Barta's bound for the XY model on an 8-site fragment of the face-centred cubic lattice

For 8 spins 1/2, H = Σ (−SᵢˣSⱼˣ − SᵢʸSⱼʸ) over 15 bonds: 1–2, 1–3, 1–5, 1–7, 2–4, 2–6, 2–7, 2–8, 3–5, 3–7, 4–6, 4–8, 5–7, 6–8, 7–8. Bound the lowest energy E with total Sᶻ = 0, and the step from E to the lowest energy with Sᶻ = 1.

Bounds are rounded outwards (lower ones down, upper ones up) unless marked “about”, and the stars' minima are rounded down. Errors and the step's range come from the printed bounds.

Every exchange element is −1/2, though the graph has odd loops, so E ≥ min Hψ/ψ for any ψ > 0 on the 70 configurations with 4 spins down. If a counts antiparallel bonds, ψ = 1 has Hψ/ψ = −0.5a. As a is at most 11 and averages 15×2×4×4/(8×7) = 60/7, −5.5 ≤ E ≤ −4.285.

Take ψ = tᵃ with t = 1.11. Exchanging an antiparallel bond's spins adds −½t^(the change in a) to the diagonal energy. The worst configuration at each a:
a | configurations | down spins of the worst | Hψ/ψ
11 | 2 | {1,4,6,7} | −½(4t⁻¹ + 4t⁻² + 2t⁻³ + t⁻⁴) ≥ −4.486
10 | 16 | {2,3,4,7} | −½(4 + 6t⁻¹) ≥ −4.703
9 | 24 | {1,2,3,4} | −½(4t + 5) ≥ −4.720
8 | 14 | {3,4,5,6} | −½(4t² + 4t) ≥ −4.685
7 | 12 | {1,2,4,6} | −½(t⁴ + 6t) ≥ −4.090
3 | 2 | {1,3,5,7} | −½(2t⁵ + t⁴) ≥ −2.445
So E ≥ −4.720. Raising t worsens the row a = 9, and lowering it a = 10. Numerically, those values of a hold 42% and 36% of the true state's weight.

For comparison, a star of d bonds with Sᶻ = m has its lowest level at −Δ/4 − ½√((d+1)²/4 + (Δ² − 1)m²) if |m| ≤ (d − 1)/2, where Δ = 0 is the zz coupling. Its polarized states, at Δd/4, lie higher. H is half the sum of the stars of 3, 4 and 5 bonds around every site, with the minima −4/4, −½√(2.5² − 1×0.5²) and −6/4, so E ≥ ½(−4×1 − 2×1.225 − 2×1.5) = −4.725.

The eigenvector certifies −4.49103 ≤ E ≤ −4.49102. Barta's and Rayleigh's bounds, each optimized, with parameters counted after symmetry and errors relative to that upper end:
  tᵃ (1 parameter): −4.713 (4.9%) and −4.446 (1.0%)
  a factor per bond (6 parameters): −4.539 (1.1%) and −4.49063 (0.0087%)
  + pairs at distance 2 (7 parameters): −4.539 (1.1%) and −4.49067 (0.0078%)
  + all pairs (7 parameters): −4.539 (1.1%) and −4.49067 (0.0078%)
Rayleigh's best t is about 1.193, and at its unrounded value Barta's bound is about −5.2.

With 3 spins down, such functions give [−4.2083, −4.19972]. So by them alone the step lies between −4.2083 + 4.49067 = 0.28237 and −4.19972 + 4.539 = 0.33928. That sector's eigenvector certifies [−4.19980, −4.19979], and the two eigenvectors narrow the difference to [0.29122, 0.29124].